Density-matrix bounds for hydrogen selenide (H₂Se) as its Se–H bonds stretch, (6e, 5o)

The model geometry is C2v, with these bond lengths in Å: each Se–H 1.47. Angle: H1–Se–H2 91°. From there Se–H1 and Se–H2 are set to r = 1.2, 1.47, 1.8, 2.1, 2.5, 2.9 and 3.7 Å, the pieces moving rigidly. At each point H is the Coulomb Hamiltonian of 6 electrons in the 5 natural orbitals of a ¹A₁ CASSCF/cc-pVDZ solution, with 15 inner orbitals (8 a₁, 1 a₂, 3 b₁, 3 b₂) kept full. This finite model is defined by its integrals in double precision, and its lower bounds say nothing about the continuum.

Orbitals at 1.47 Å (C2v labels; main atomic weights):
1 (b₁): Se 4pπ
2 (a₁): σ(Se–H); Se 4p 62%, H 1s 37%
3 (b₂): σ(Se–H); Se 4p 49%, H 1s 49%
4 (b₂): σ*(Se–H); Se 4p 49%, H 1s 49%
5 (a₁): σ*(Se–H); H 1s 50%, Se 4p 33%

E(r) is H's lowest singlet eigenvalue, in millihartree (mEh) from −2400.970 hartree. The correlation energy will mean its depth below the restricted Hartree–Fock solution of H that is reached from Φ, the closed-shell determinant of these orbitals with most weight in that state. How do the lower bounds hold up along this path, and do MP2 or coupled cluster fall below them?

Energy bounds are rounded outwards (lower ones down, upper ones up), and MP2, CCSD and CCSD(T) energies towards E. The bounds' gaps, and the percentages that follow, come from the printed numbers, and are rounded up where marked ≤.

⟨H⟩ is linear in the one- and two-electron density matrices (the moments), so its minimum under conditions that every state obeys is a lower bound, here certified in interval arithmetic. The minimizing moments are called the optimum. With annihilators a, occupations n = a†a and their total N, ⟨B†B⟩ ≥ 0 for any linear combination B of monomials aa (D), a†a† (Q) or a†a (G). For aaa (T1) or a†aa (T2), the three-electron terms cancel in ⟨B†B + BB†⟩ ≥ 0. The moments are spin-invariant, and obey the sum rules ⟨X(N − 6)⟩ = ⟨XS_z⟩ = 0 for X = 1 or a†a.

Full CI gives the trial state Ψ (¹A₁), which is numerically exact, so the gaps below are the lower bounds' own slack.
r | natural occupations | weight of Φ | correlation energy | E ≤
1.2 Å | 2.00 1.99 1.98 0.02 0.01 | 0.98 | 24.9 | 67.317
1.47 Å | 2.00 1.97 1.97 0.03 0.03 | 0.97 | 34.5 | −34.935
1.8 Å | 2.00 1.93 1.92 0.08 0.07 | 0.93 | 56.4 | 8.845
2.1 Å | 2.00 1.85 1.84 0.16 0.16 | 0.85 | 87.4 | 73.741
2.5 Å | 2.00 1.65 1.65 0.36 0.36 | 0.67 | 146 | 136.604
2.9 Å | 2.00 1.40 1.39 0.61 0.60 | 0.47 | 218 | 165.230
3.7 Å | 2.00 1.11 1.11 0.89 0.89 | 0.25 | 325 | 176.871

Lower bounds, with each gap as a share of the correlation energy:
r | DQ | DQG | DQG+T1 | DQG+T1+T2
1.2 Å | 49.94 (70%) | 66.265 (4.2%) | 67.229 (0.35%) | 67.315 (≤ 0.0081%)
1.47 Å | −48.40 (39%) | −35.814 (2.5%) | −34.970 (0.10%) | −34.936 (≤ 0.0029%)
1.8 Å | −23.9 (58%) | 7.357 (2.6%) | 8.705 (0.25%) | 8.835 (0.018%)
2.1 Å | 17.0 (65%) | 71.42 (2.7%) | 73.384 (0.41%) | 73.700 (0.047%)
2.5 Å | 38.4 (67%) | 132.70 (2.7%) | 135.777 (0.57%) | 136.493 (0.076%)
2.9 Å | 16.2 (68%) | 161.37 (1.8%) | 164.539 (0.32%) | 165.123 (0.049%)
3.7 Å | −21.4 (61%) | 176.157 (0.22%) | 176.795 (0.023%) | 176.844 (0.0083%)
mean seconds | 0.02 | 0.05 | 0.07 | 0.2

Next is the DQG optimum, uncertified. An eigenvalue is the least value of a condition's mean square over B with coefficients of norm 1 (– if above −10⁻⁵).
r | DQG gap | largest difference from Ψ's occupations | T1 eigenvalue | T2 eigenvalue | gap closed by T1
1.2 Å | 1.052 | 0.0015 | −0.0015 | −0.0031 | 92%
1.47 Å | 0.879 | 0.0017 | −0.0019 | −0.0036 | 96%
1.8 Å | 1.488 | 0.0033 | −0.0048 | −0.0087 | 91%
2.1 Å | 2.321 | 0.0058 | −0.011 | −0.019 | 85%
2.5 Å | 3.904 | 0.011 | −0.027 | −0.048 | 79%
2.9 Å | 3.86 | 0.022 | −0.051 | −0.088 | 82%
3.7 Å | 0.714 | 0.032 | −0.074 | −0.12 | 89%

At 1.47 Å, Ψ has the leading weights |22200⟩ 0.971, |21111⟩ 0.012, |22020⟩ 0.0064 (digits are occupations of that point's natural orbitals, in order). The DQG optimum violates T2, for example on orbitals 2, 3 [σ(Se–H)] and 4, 5 [σ*(Se–H)]. Take B₁ = a†₅↓a₄↑a₂↓ and B₂ = a†₅↓a₅↑a₃↓ (braces are anticommutators).
rounded mean of | Ψ | DQG
{B₁†, B₁} = n₂↓n₄↑(1−n₅↓) + (1−n₂↓)(1−n₄↑)n₅↓ = n₅↓ + n₂↓n₄↑ − n₂↓n₅↓ − n₄↑n₅↓ | 0.0101 | 0.0137
{B₂†, B₂} = n₃↓n₅↑(1−n₅↓) + (1−n₃↓)(1−n₅↑)n₅↓ | 0.0063 | 0.0038
{B₁†, B₂} = [(1−n₅↓) + n₅↓]a†₂↓a†₄↑a₅↑a₃↓ = a†₂↓a†₄↑a₅↑a₃↓ | −0.0078 | −0.0088
In the last column the cross term's size exceeds the Cauchy–Schwarz limit √(0.0137×0.0038) = 0.0072. For B = B₁ + 2B₂, ⟨B†B + BB†⟩ = 0.0137 + 4×0.0038 − 4×0.0088 = −0.0063, against 0.0041 in Ψ. Alone, this 2×2 block gives E ≥ −35.561, closing 29% of the gap.

That optimum also violates T1, for example on orbitals 2, 3 [σ(Se–H)] and 4, 5 [σ*(Se–H)]. Take B₁ = a₄↓a₄↑a₂↑ and B₂ = a₅↓a₄↑a₃↑.
rounded mean of | Ψ | DQG
{B₁†, B₁} = n₂↑n₄↑n₄↓ + (1−n₂↑)(1−n₄↑)(1−n₄↓) = 1 − n₂↑ − n₄↑ − n₄↓ + n₂↑n₄↑ + n₂↑n₄↓ + n₄↑n₄↓ | 0.0101 | 0.0138
{B₂†, B₂} = n₃↑n₄↑n₅↓ + (1−n₃↑)(1−n₄↑)(1−n₅↓) | 0.0063 | 0.0042
{B₁†, B₂} = [n₄↑ + (1−n₄↑)]a†₂↑a†₄↓a₅↓a₃↑ = a†₂↑a†₄↓a₅↓a₃↑ | −0.0078 | −0.0088
In the last column the cross term's size exceeds the Cauchy–Schwarz limit √(0.0138×0.0042) = 0.0076. For B = B₁ + 2B₂, ⟨B†B + BB†⟩ = 0.0138 + 4×0.0042 − 4×0.0088 = −0.0046, against 0.0041 in Ψ. Alone, this 2×2 block gives E ≥ −35.562, closing 29% of the gap.

At 2.5 Å, where the DQG gap is largest in mEh, Ψ has the leading weights |22200⟩ 0.674, |21111⟩ 0.139, |22020⟩ 0.065. The DQG optimum violates T2, for example on orbitals 2 [σ(Se–H)] and 4, 5 [σ*(Se–H)]. Take B₁ = a†₅↓a₄↑a₂↑ and B₂ = a†₄↓a₅↑a₂↑.
rounded mean of | Ψ | DQG
{B₁†, B₁} = n₂↑n₄↑(1−n₅↓) + (1−n₂↑)(1−n₄↑)n₅↓ = n₅↓ + n₂↑n₄↑ − n₂↑n₅↓ − n₄↑n₅↓ | 0.130 | 0.154
{B₂†, B₂} = n₂↑(1−n₄↓)n₅↑ + (1−n₂↑)n₄↓(1−n₅↑) | 0.028 | 0.000
{B₁†, B₂} = −[n₂↑ + (1−n₂↑)]a†₄↑a†₄↓a₅↓a₅↑ = −a†₄↑a†₄↓a₅↓a₅↑ | −0.060 | −0.062
In the last column B₂ has a mean square of about zero, which by Cauchy–Schwarz leaves no room for such a cross term. For B = B₁ + 2B₂, ⟨B†B + BB†⟩ = 0.154 + 4×0.000 − 4×0.062 = −0.094, against 0.002 in Ψ. Alone, this 2×2 block gives E ≥ 133.56, closing 22% of the gap.

That optimum also violates T1, for example on orbitals 2 [σ(Se–H)] and 4, 5 [σ*(Se–H)]. Take B₁ = a₄↓a₄↑a₂↑ and B₂ = a₅↓a₅↑a₂↑.
rounded mean of | Ψ | DQG
{B₁†, B₁} = n₂↑n₄↑n₄↓ + (1−n₂↑)(1−n₄↑)(1−n₄↓) = 1 − n₂↑ − n₄↑ − n₄↓ + n₂↑n₄↑ + n₂↑n₄↓ + n₄↑n₄↓ | 0.130 | 0.156
{B₂†, B₂} = n₂↑n₅↑n₅↓ + (1−n₂↑)(1−n₅↑)(1−n₅↓) | 0.028 | 0.001
{B₁†, B₂} = [n₂↑ + (1−n₂↑)]a†₄↑a†₄↓a₅↓a₅↑ = a†₄↑a†₄↓a₅↓a₅↑ | 0.060 | 0.062
In the last column the cross term's size exceeds the Cauchy–Schwarz limit √(0.156×0.001) = 0.012. For B = B₁ − 2B₂, ⟨B†B + BB†⟩ = 0.156 + 4×0.001 − 4×0.062 = −0.088, against 0.002 in Ψ. Alone, this 2×2 block gives E ≥ 133.43, closing 19% of the gap.

At 3.7 Å, Ψ has the leading weights |22200⟩ 0.254, |21111⟩ 0.245, |22020⟩ 0.180. The DQG optimum violates T1, for example on orbitals 3 [σ(Se–H)] and 4, 5 [σ*(Se–H)]. Take B₁ = a₅↓a₅↑a₃↑ and B₂ = a₄↓a₄↑a₃↑.
rounded mean of | Ψ | DQG
{B₁†, B₁} = n₃↑n₅↑n₅↓ + (1−n₃↑)(1−n₅↑)(1−n₅↓) = 1 − n₃↑ − n₅↑ − n₅↓ + n₃↑n₅↑ + n₃↑n₅↓ + n₅↑n₅↓ | 0.359 | 0.246
{B₂†, B₂} = n₃↑n₄↑n₄↓ + (1−n₃↑)(1−n₄↑)(1−n₄↓) | 0.000 | −0.001
{B₁†, B₂} = [n₃↑ + (1−n₃↑)]a†₅↑a†₅↓a₄↓a₄↑ = a†₅↑a†₅↓a₄↓a₄↑ | 0.010 | 0.120
The last column's −0.001 for B₂ is already impossible, and the cross term makes it worse. For B = B₁ − 2B₂, ⟨B†B + BB†⟩ = 0.246 − 4×0.001 − 4×0.120 = −0.238, against 0.319 in Ψ. Alone, this 2×2 block, the better of two tried, gives E ≥ 176.322, closing 23% of the gap.

MP2, CCSD (iterated from the CISD amplitudes) and CCSD(T) are floating-point values for the same H, on the restricted Hartree–Fock solution that Φ relaxes to. A value below a lower bound is marked with the first rung that shows it. A – means that the method was not run, the reference being too poor, or did not converge. Unmarked values lie above E.
r | HOMO–LUMO gap (hartree) | MP2 | CCSD | CCSD(T)
1.2 Å | 0.83 | 74.8 | 67.328 | 67.320
1.47 Å | 0.70 | −22.5 | −34.922 | −34.931
1.8 Å | 0.53 | 32.4 | 8.887 | 8.865
2.1 Å | 0.43 | 113.7 | 73.790 | 73.750
2.5 Å | 0.34 | 207.0 | 135.27 < DQG+T1 | 135.22 < DQG+T1
2.9 Å | 0.27 | 266.9 | 154.6 < DQG | 154.6 < DQG
3.7 Å | 0.12 | 267.8 | – | –
CCSD is below this H's exact energy at 2.5 Å and 2.9 Å, at 2.9 Å by at least 165.123 − 154.6 = 10.523 mEh (4.8% of the correlation energy). CCSD(T) is below this H's exact energy at 2.5 Å and 2.9 Å, at 2.9 Å by at least 165.123 − 154.6 = 10.523 mEh (4.8% of the correlation energy).

One point's lower bound and another's upper bound enclose E(3.7 Å) − E(1.47 Å), which the trial energies put at 211.806.
conditions | at least | at most | width over that
DQG | 176.157 − (−34.935) = 211.092 | 176.871 − (−35.814) = 212.685 | 0.75%
DQG+T1 | 176.795 − (−34.935) = 211.73 | 176.871 − (−34.970) = 211.841 | 0.052%
DQG+T1+T2 | 176.844 − (−34.935) = 211.779 | 176.871 − (−34.936) = 211.807 | 0.013%
DQ proves that 1.47 Å is the lowest of these points in this orbital space.